When does a Dirac level dive? Critical couplings of an exponential charge in two dimensions

In the continuum in two dimensions (ħ = c = 1, unit mass), the radial Dirac equations are G′ + κG/r = (1 + E − V)F and F′ − κF/r = (1 − E + V)G. Here V = −ζf, with f = (1 − (1 + 2.2r)e^(−4.4r))/r. For κ = −1/2, 1/2 and −3/2, bound the ζ at which the lowest level reaches the lower continuum, E = −1. Errors are relative to that ζ.

Bounds are rounded outwards (lower ones down, upper ones up). Errors come from the printed numbers.

At E = −1, eliminating F leaves the form ∫[(G′ + κG/r)²/(ζf) + (2 − ζf)G²] dr, which is positive until the level dives. Completing the square with any y(r) gives ζ ≥ inf L, where L = (2 + y′ − 2κy/r)/((1 + y²)f). Setting the form to zero for a trial G, with averages in G², gives ζ ≤ (1 + √(1 + PK))/P, with P = ⟨f⟩ and K = ⟨(G′/G + κ/r)²/f⟩. From a simple start, and with coefficients from convex optimization, each step adds the term that does best and can be rounded and proved in interval arithmetic, with near ties going to the shorter formula. A few of the others, picked by rank, are compared with it, using unrounded and uncertified optima. The tables give L at a few radii, the lower bound's error, and the time to round and prove it. Errors are measured from the middle of a validated node count's interval.

Take κ = −1/2.
1. With y = 0.5, L = (2 + 0.5/r)/(1.25f) ≥ 1.53, tightest at r ≈ 0.40.
2. Adding ln(1 + r) removes 97% of the error. That gain would be 98% as large with e^(−0.5r) and 43% with r/(0.04 + r²). The constant drops out. With y = 1.33 ln(1 + r), y′ + y/r = 1.33(ln(1 + r)/r + 1/(1 + r)) and L ≥ 2.001, tightest at r ≈ 0.52.
3. Adding r e^(−5r) removes 70% of the error. That gain would be 83% as large with r/(0.04 + r²) and under 1% with √r. With y = 1.327 ln(1 + r) − 0.109r e^(−5r), y′ + y/r = 1.327(ln(1 + r)/r + 1/(1 + r)) + 0.109(5r − 2)e^(−5r) and L ≥ 2.0111, tightest at r ≈ 0.082 and 0.53.
4. Adding r/√(4 + r²) removes 31% of the error. That gain would be 26% as large with r/(4 + r²) and under 1% with r e^(−r). With y = 1.25 ln(1 + r) − 0.084r e^(−5r) + 0.1257r/√(4 + r²), y′ + y/r = 1.25(ln(1 + r)/r + 1/(1 + r)) + 0.084(5r − 2)e^(−5r) + 0.1257(8 + r²)/(4 + r²)^(3/2) and L ≥ 2.0124, tightest at r ≈ 0.17, 0.46 and 3.0.
A node count gives 2.01533 < ζ < 2.01534.
step | L(0.05) | L(0.22) | L(0.49) | L(0.95) | L(2) | error | time
1 | 4.40 | 1.72 | 1.56 | 2.02 | 3.60 | 24% | 10 ms
2 | 2.081 | 2.023 | 2.002 | 2.016 | 2.026 | 0.71% | 40 ms
3 | 2.0119 | 2.0134 | 2.0113 | 2.0213 | 2.0311 | 0.21% | 90 ms
4 | 2.0169 | 2.0126 | 2.0125 | 2.0208 | 2.0221 | 0.15% | 0.2 s
G = √r e^(−1.5r) has P = 1947/1369 ≈ 1.42221 and K = ⟨1.5²/f⟩ ≈ 1.83574, so ζ ≤ 2.040 (1.2%).

Take κ = 1/2.
1. With y = −0.5, L = (2 + 0.5/r)/(1.25f) ≥ 1.53, tightest at r ≈ 0.40.
2. Adding 1/√r removes 93% of the error. That gain would be 95% as large with 1/(0.2 + r). With y = 1.46 − 1.326/√r, y′ − y/r = −1.46/r + 1.989/r^(3/2) and L ≥ 2.571, tightest at r ≈ 0.22 and 0.84.
3. Adding r/(1 + r²) removes 58% of the error. That gain would be 92% as large with r/√(0.25 + r²). With y = 2.2 − 1.609/√r − 0.82r/(1 + r²), y′ − y/r = −2.2/r + 2.4135/r^(3/2) + 1.64r²/(1 + r²)² and L ≥ 2.613, tightest at r ≈ 0.16 and 0.64.
A node count gives 2.64365 < ζ < 2.64366.
step | L(0.06) | L(0.25) | L(0.55) | L(1) | L(2) | error | time
1 | 3.80 | 1.65 | 1.59 | 2.08 | 3.60 | 42% | 10 ms
2 | 3.121 | 2.575 | 2.609 | 2.586 | 3.103 | 2.7% | 70 ms
3 | 2.900 | 2.638 | 2.620 | 2.644 | 2.621 | 1.2% | 0.1 s
G = r^(3/2) e^(−2.3r) has P ≈ 1.17847 and K = ⟨(2/r − 2.3)²/f⟩ ≈ 2.99795, so ζ ≤ 2.656 (0.47%). G = r³ e^(−7.7√r) has P ≈ 1.17698 and K = ⟨(3.5/r − 3.85/√r)²/f⟩ ≈ 2.96642, so ζ ≤ 2.6503 (0.25%).

Take κ = −3/2.
1. With y = 0.7, L = (2 + 2.1/r)/(1.49f) ≥ 2.65, tightest at r ≈ 0.64.
2. Adding 1/(2 + r) removes 95% of the error. That gain would be 99% as large with r/√(4 + r²). With y = 2.64 − 5.28/(2 + r), y′ + 3y/r = 7.92/r − 10.56(3 + r)/(r(2 + r)²) and L ≥ 3.053, tightest at r ≈ 0.70.
3. Adding 1/(0.5 + r) removes 96% of the error. That gain would be 99% as large with r e^(−2r). With y = 2.832 − 5.991/(2 + r) + 0.08543/(0.5 + r), y′ + 3y/r = 8.496/r − 11.982(3 + r)/(r(2 + r)²) + 0.17086(3 + 4r)/(r(1 + 2r)²) and L ≥ 3.07399, tightest at r ≈ 0.30 and 0.77.
A node count gives 3.074785 < ζ < 3.074787.
step | L(0.2) | L(0.4) | L(0.69) | L(1.1) | L(2) | error | time
1 | 4.17 | 2.88 | 2.66 | 2.97 | 4.10 | 14% | 10 ms
2 | 3.142 | 3.079 | 3.053 | 3.074 | 3.146 | 0.71% | 0.1 s
3 | 3.07720 | 3.07449 | 3.07407 | 3.07472 | 3.07528 | 0.026% | 0.2 s
G = r^(3/2) e^(−2.5r) has P ≈ 1.23973 and K = ⟨2.5²/f⟩ ≈ 5.63463, so ζ ≤ 3.087 (0.40%). G = r³ e^(−8√r) has P ≈ 1.232698 and K = ⟨(1.5/r − 4/√r)²/f⟩ ≈ 5.546743, so ζ ≤ 3.0824 (0.25%).

The local and trial bounds alone prove that κ = −1/2 dives before κ = 1/2, and prove that κ = 1/2 dives before κ = −3/2.